Rabi-coupled bosons on the tetragonal lattice at filling 1

Each site of the infinite tetragonal lattice (square layers directly above one another) holds any number of bosons a and b, with n = n_a + n_b. A site has 4 in-plane bonds and 2 interlayer bonds.
H = −Σ_in-plane K_ij − ½ Σ_interlayer K_ij + Σ u_i, with K_ij = a_i†a_j + b_i†b_j + h.c. and u = 2n_a(n_a − 1) + 2n_b(n_b − 1) + 8n_a n_b − (3/2)(a†b + b†a).
Bound e, the lowest energy per site at mean density ⟨n⟩ = 1.

Bounds and percentage ranges are rounded outwards (lower ends down, upper ends up). Gaps and other percentages come from the printed numbers.

Anderson's bound writes H as a sum of overlapping cluster Hamiltonians h, each at least its lowest level. A chemical potential handles the density: replacing u by v = u + 1.5n shifts e by 1.5. Each h conserves N = Σ n, so small N can be diagonalized (levels at or near the minimum are rounded down, to certified floors). For the tail of large N, h is bounded by a sum of one-site floors, since ±K_ij ≤ n_i + n_j, and minimizing over the composition, with a†b + b†a ≤ n, gives u ≥ 2n² − (7/2)n.
An in-plane bond has h = −K₁₂ + 0.2(v₁ + v₂). On |b, b⟩, |a, b⟩, |a, a⟩, |b², 0⟩, |ab, 0⟩, |a², 0⟩ (symmetrized) it is [0.6, −0.3√2, 0, −2, 0, 0; −0.3√2, 0.6, −0.3√2, 0, −2, 0; 0, −0.3√2, 0.6, 0, 0, −2; −2, 0, 0, 1.4, −0.3√2, 0; 0, −2, 0, −0.3√2, 2.2, −0.3√2; 0, 0, −2, 0, −0.3√2, 1.4]. For N = 0…5 the lowest levels are 0, −1, −1.5117, −1.501, −1.01, −0.114. For whole n the floor is 0.4n² − 1.4n ≥ 0.6n − 2.4 on each end, so h ≥ 0.6N − 4.8, which is at least −1.2 from N = 6 on.
An interlayer bond has 1/2 times the h of an in-plane bond.
So e ≥ −1.5 + 2 × (−1.5117) − 0.7559 ≥ −5.280.

Trial states bound e from above. The best Gutzwiller product of one-site states that was found has probabilities P(0), P(1), … ≈ 0.252, 0.523, 0.200, 0.024, 0.001, <0.001, … with |⟨a⟩| = 0.67 and |⟨b⟩| = 0.67. From its unrounded amplitudes, on-site energy 0.0741 and hopping −4.4868 give e ≤ −4.412. Products of clusters of 2 sites, holding 1/4 of the in-plane bonds, give −4.424. Those of 3 sites, holding 1/3 of the in-plane bonds, give −4.428.

In the table, a cluster's bonds first have equal weights within a class, each with its share of its ends. Then each u, n and bond gets its own weight. The chemical potential is optimized for every entry. Sectors up to the listed N are certified one by one, on symmetric states, which hold the lowest level by Perron–Frobenius. Gaps from the reweighted bounds to −4.428 are relative to T = 4.49, the size of the hopping energy in the cluster product.
clusters | sites | N ≤ | states in the largest sector | e ≥ (equal) | e ≥ (reweighted) | gap | seconds
bonds | 2, 2 | 18 | 670 | −5.280 | −5.280 | 19% | 0.8
pairs of adjacent bonds of one class | 3, 3 | 10 | 1547 | −4.978 | −4.964 | 12% | 0.8
4-rings | 4, 4 | 12 | 12660 | −4.841 | −4.840 | 9.2% | 3

For the 4-rings, leaving the weights of n, of u or of the bonds unoptimized gives −4.840, −4.841 or −4.841. With all weights free, also making equivalent sites agree on every P(n) up to n = 4 adds nothing visible. Thus −4.840 ≤ e ≤ −4.428, and the Gutzwiller bound is too high by 0.35% to 9.6% of T.

With the hopping scaled by s, using reweighted pairs of adjacent bonds of one class:
s | e ≥ | Gutzwiller e ≤
1/4 | −1.837 | −1.555
1/2 | −2.721 | −2.308
3/4 | −3.807 | −3.317
5/4 | −6.153 | −5.552
3/2 | −7.360 | −6.718
2 | −9.802 | −9.097
As e is concave in s, the true hopping energy at s = 1 is at least (−9.802 + 4.428)/1 = −5.374 and at most (−4.428 + 1.837)/0.75 < −3.454.